Five charged spinless bosons on a sphere around a monopole

Five charged spinless bosons move on a continuous sphere of radius R = 1.5 bohr, pierced evenly by two flux quanta (all Landau levels, no Zeeman term). In units of R and ħ²/mR², and with kinetic momenta π, H = Σ½πᵢ² + ΣV over ten pairs, with V = 1.5/r along the chord r. E is the lowest level with L = 5.

Bounds are rounded outwards (lower ones down, upper ones up); a tiny safety margin can shift even round values. Gaps come from the printed numbers.

Shells l = 1, 2, 3, 4, … have energies 0.5, 2.5, 5.5, 9.5, … This symmetry first occurs in the configuration (1)⁵, and has 1, 1, 3, 2, 3, 6, 4, … multiplets at kinetic energies 2.5, 4.5, 6.5, 7.5, 8.5, 9.5, 10.5, … So r ≤ 2 gives E ≥ 2.5 + 10 × 0.75 = 10.

In Legendre polynomials 1/r = ΣPₖ and r = 4/3 − (4/5)P₁ − (4/21)P₂ − (4/45)P₃ − … By exchange symmetry and angular momentum J, that state and the first of some other symmetries have these numbers of pairs.
pair | J | ⟨1/r⟩ = ⟨P₀⟩ + ⟨P₁⟩ + … | ⟨r⟩ | L = 5 | L = 3 | L = 1 | L = 6
(1)², symmetric | 0 | 1 − 1/2 + 1/10 = 3/5 | 12/7 | 0 | 3 | 14/3 | 0
(1)², symmetric | 2 | 1 + 1/4 + 1/100 = 63/50 | 198/175 | 10 | 7 | 16/3 | 6
(1)(2), symmetric | 3 | 1 + 7/15 + 3/35 + 1/245 = 1144/735 | 416/441 | 0 | 0 | 0 | 4
For L = 5, first order is 2.5 + 1.5 × (12.6000), so E ≤ 21.401. Bazley's V ≥ Π(ΠV⁻¹Π)⁻¹Π, with Π projecting on this configuration, puts 1/⟨r⟩ for ⟨1/r⟩, giving 2.5 + 1.5 × (8.8384) ≈ 15.758, but the untouched levels start at 4.5, so only that much is proved.

Projecting V + c on all products under a kinetic cut leaves the others above cut − 10c. For example 1/(V + 0.7) ≈ 0.530 − 0.222P₁ − 0.0939P₂ − 0.0507P₃ − … Against Rayleigh–Ritz there, relative to the Coulomb shift 14.7:
cut | multiplets | c | lower | upper | gap | time
6.5 | 2 | 0 | 6.500 | 18.596 | 82% | 8 ms
8.5 | 7 | 0 | 8.500 | 17.927 | 64% | 20 ms
10.5 | 16 | 0 | 10.500 | 17.632 | 49% | 60 ms
13.5 | 39 | 0 | 13.500 | 17.440 | 27% | 0.13 s
16.5 | 89 | 0 | 16.500 | 17.337 | 5.7% | 0.27 s
20.5 | 208 | 0.3 | 16.759 | 17.265 | 3.4% | 0.63 s
24.5 | 443 | 0.7 | 16.834 | 17.228 | 2.7% | 2.7 s
At the last cut c = 0 would give 16.794. Altogether 16.834 ≤ E ≤ 17.228. In the trial state's main configurations, the projected (and trial) state has weight 0.407 (0.415) in (1)⁴(2), 0.471 (0.415) in (1)⁵, 0.051 (0.060) in (1)³(2)², 0.030 (0.040) in (1)⁴(3) and 0.013 (0.020) in (1)³(2)(3), and its pairs average P₁ ≈ −0.055 (−0.069), P₂ ≈ −0.045 (−0.053) and P₃ ≈ −0.013 (−0.020).

The same method encloses those other symmetries' lowest levels.
symmetry | first in | first order | lowest level | against E
L = 3 | (1)⁵ | 2.5 + 1.5 × (1.8000 + 8.8200) ≈ 18.430 | [15.57, 16.01] | 0.824 to 1.658 below
L = 1 | (1)⁵ | 2.5 + 1.5 × (2.8000 + 6.7200) ≈ 16.780 | [15.07, 15.53] | 1.304 to 2.158 below
L = 6 | (1)⁴(2) | 4.5 + 1.5 × (7.5600 + 6.2259) ≈ 25.179 | [19.81, 20.50] | 2.582 to 3.666 above